A band-filling lower bound for the Hubbard model on the checkerboard lattice at n = 1

Spin-½ electrons move on an infinite two-dimensional lattice with sites A and B in each cell. Each cell's bonds, with the far end's cell offset in brackets, are of two types:
  α (sides): A–B, A–B(1,0), B–A(0,1), A–B(1,−1)
  β (diagonals): A–A(1,0), B–B(0,1)
Each site has six bonds.

  H = −Σ_bonds t T_ij + Σ_sites U d_i,

with T_ij = Σ_σ (c†_iσ c_jσ + h.c.), n_i = n_i↑ + n_i↓ and d_i = n_i↑ n_i↓. Here t = 1 and U = 2. There is n = 1 electron per site, and e is the ground-state energy per site. How well does Pauli's principle for the Hubbard operators bound e?

Bounds are rounded outwards (lower ones down, upper ones up). Gaps and percentages come from the printed numbers.

All sites are equivalent, so a ground state averaged over lattice symmetries and spin rotations has ⟨n_iσ⟩ = 1/2. Split c_σ into ξ_σ = c_σ(1 − n_−σ) and η_σ = c_σ n_−σ. Their mean anticommutators are 1/2 and 1/2, with no cross term. On a site Σ_σ η†η = 2d and ξ†η = 0, so for any μ and λ, H − μN is a quadratic form in (ξ, η). Each level ε of the hopping matrix gives it the block [[ε − μ, ε − λ], [ε − λ, ε − μ + 1]]. Since 0 ≤ A†A ≤ {A, A†} for any sum A of these operators, the matching block of occupations lies between 0 and diag(1/2, 1/2). Its least energy f is the sum of the negative eigenvalues of that diagonal matrix times the form's block. They solve E² − τE + D = 0, with τ the product's trace and D its determinant. With both spins,
  e ≥ μ + 2 avg f(ε),
where avg is the mean over the levels.

At wave vector k the levels solve ε² + (2 cos k₁ + 2 cos k₂)ε − 4 − 4 cos k₁ − 4 cos k₂ = 0. Let w sum the products of t over the walks of j steps from A to each site. By j:
    1: 1 on A(−1,0), B(0,−1), B, B(1,−1), A(1,0), B(1,0). Σw² = 6.
    2: 6 on A; 2 on 8 sites; 1 on 14 sites. Σw² = 82.
    3: 14 on 4 sites; 13 on A(−1,0), A(1,0); 12 on A; 8 on A(0,−1), A(0,1); 6 on 4 sites; 5 on 8 sites; 4 on A(−2,0), A(2,0); 2 on 10 sites; 1 on 14 sites. Σw² = 1824.
    4: 82 on A; 58 on 4 sites; 54 on A(−1,0), A(1,0); 50 on A(0,−1), A(0,1); 36 on 4 sites; 32 on 8 sites; 26 on A(−2,0), A(2,0); 14 on 10 sites; 10 on 4 sites; 8 on 8 sites; 6 on A(−3,0), A(3,0); 3 on 16 sites; 2 on A(0,−3), A(0,3); 1 on 14 sites. Σw² = 48850.
    5: 340 on A; 312 on 4 sites; 288 on A(−1,0), A(1,0); 252 on A(0,−1), A(0,1); 200 on 4 sites; 176 on 8 sites; 140 on A(−2,0), A(2,0); 100 on A(0,−2), A(0,2); 98 on 4 sites; 96 on 4 sites; 74 on 4 sites; 60 on 8 sites; 45 on A(−3,0), A(3,0); 30 on 4 sites; 28 on 8 sites; 26 on 4 sites; 20 on A(0,−3), A(0,3); 14 on 4 sites; 11 on 8 sites; 8 on A(−4,0), A(4,0); 6 on 8 sites; 4 on 16 sites; 2 on A(0,−4), A(0,4); 1 on 14 sites. Σw² = 1410736.
The moment M_j = avg ε^j is (−1)^j w at the start, and M_2j = Σw². These and longer walks give M_1 = 0, M_2 = 6, M_3 = −12, M_4 = 82, M_5 = −340, M_6 = 1824, M_7 = −9184 and M_8 = 48850.

A site's |t| add up to 6, so x = ε/6 lies in [−1, 1], and any polynomial p(x) ≤ f there gives a bound. It suffices that p ≤ 0, p ≤ τ and p² − τp + D ≥ 0, which exact root isolation confirms. The mean of x^j is M_j/6^j, shown rounded where it is long.
  μ = 0.5, λ = 0: τ = ε, D = −0.0625, p = −3.598x² + 3x − 0.651, and 0.5 + 2(−0.651 − 3.598 × 1/6) gives e ≥ −2.0014.
  μ = 1.5, λ = 1.1: τ = ε − 1, D = 0.05ε − 0.115, p = −3.288x⁴ − 5.899x³ − 3.424x² + 5.268x − 1.133, and 1.5 + 2(−1.133 − 3.424 × 1/6 − 5.899 × (−1/18) − 3.288 × 41/648) gives e ≥ −1.6680.
  μ = 1.7, λ = 1.3: τ = ε − 1.2, D = 0.05ε − 0.125, p = −2.194x⁶ − 7.215x⁵ − 9.302x⁴ − 5.973x³ − 2.035x² + 5.612x − 1.307, and 1.7 + 2(−1.307 − 2.035 × 1/6 − 5.973 × (−1/18) − 9.302 × 41/648 − 7.215 × (−0.043724) − 2.194 × 19/486) gives e ≥ −1.6464.
For the last, with each entry rounded from its exact value:
ε | τ | D | roots | f | p
−6 | −7.200 | −0.425 | −7.259, 0.059 | −7.259 | −7.262
−4.5 | −5.700 | −0.350 | −5.761, 0.061 | −5.761 | −5.762
−3 | −4.200 | −0.275 | −4.264, 0.064 | −4.264 | −4.265
−1.5 | −2.700 | −0.200 | −2.772, 0.072 | −2.772 | −2.774
0 | −1.200 | −0.125 | −1.296, 0.096 | −1.296 | −1.307
1.5 | 0.300 | −0.050 | −0.119, 0.419 | −0.119 | −0.168
3 | 1.800 | 0.025 | 0.014, 1.786 | 0 | −0.598
4.5 | 3.300 | 0.100 | 0.031, 3.269 | 0 | −5.808
6 | 4.800 | 0.175 | 0.037, 4.763 | 0 | −22.414

Upper bounds come from trial states. Uncorrelated sites, filled at random so as to minimize just the on-site terms, have energy 0. A Hartree–Fock state with no appreciable local spins and about equal densities on all sites gives e ≤ −1.4998. Separate strips holding 7/9 of the bonds, in matrix-product states of bond dimension 50, give e ≤ −1.2466. A gap is the distance from a lower bound to −1.4998, relative to the energy 1.4998 gained over the uncorrelated sites.

Higher degrees use longer walks:
highest degree allowed | μ | λ | lower bound | gap | seconds
2 | 0.5 | 0 | −2.0014 | 33% | 0.2
4 | 1.5 | 1.1 | −1.6680 | 11% | 0.3
6 | 1.7 | 1.3 | −1.6464 | 9.8% | 0.3
8 | 1.78 | 1.3 | −1.6438 | 9.6% | 0.2
12 | 1.69 | 1.22 | −1.6396 | 9.3% | 0.5
16 | 1.62 | 1.2 | −1.6365 | 9.1% | 0.6
24 | 1.65 | 1.21 | −1.6356 | 9.1% | 3

Bounding the two parts of H separately gives −2.0008 for the free band (at degree 24) and 0 for the on-site term, a gap of 33%. The table's last row closes 73% of that. With λ = μ, so that no multiple of ξ†η = 0 is added to H − μ Σ c†c, degree 24 gives −1.7782 in place of −1.6356.

Anderson's bound instead spreads one cell of H − μN over equivalent terms of an operator h on the sites A01 A02 B10 A11 B11 A12, numbered from 1, and takes its lowest level over all particle numbers. Sites are named by position, so B10 is site B of cell (1,0). The best weights, at μ = 2.62, round to
  h = −1.93(T_13 + T_34)/2 − 1.98(T_15 + T_45)/2 − 0.09(T_25 + T_56)/2 − 0.93 T_14 − 1.07 T_35 + 1.47(d_1 + d_4)/2 + 0.01(d_2 + d_6)/2 + 1.03 d_3 + 1.49 d_5 − 2.33(n_1 + n_4)/2 − 0.01(n_2 + n_6)/2 − 1.34 n_3 − 1.56 n_5.
With 0, 1, 2, … electrons the lowest levels are about 0.00, −4.28, −8.31, −8.45, −8.560, −8.568, −8.573, −8.573, −8.567, −8.51, −8.01, −7.40, −6.48. The proved minimum gives e ≥ [−8.5729 + 2.62 × 2]/2 ≥ −1.6665. A separate certificate, not shown, has less rounded coefficients, and its own minimum over all particle numbers gives −1.6636.
Below, U varies, and new upper bounds are from mean-field states.
U | separate parts | degree 24 | cluster | upper bound
0.5 | −2.0008 | −1.8949 | −1.9085 | −1.8748
1 | −2.0008 | −1.8005 | −1.8217 | −1.7498
2 | −2.0008 | −1.6356 | −1.6636 | −1.4998
4 | −2.0008 | −1.3718 | −1.3990 | −1.0063
8 | −2.0008 | −1.0146 | −1.0213 | −0.4918
The cluster never beats the degree-24 bound here.

Result: −1.6356 ≤ e ≤ −1.4998, a gap of 9.1%. The lower bound comes from band filling at degree 24, by a separate certificate that is not shown.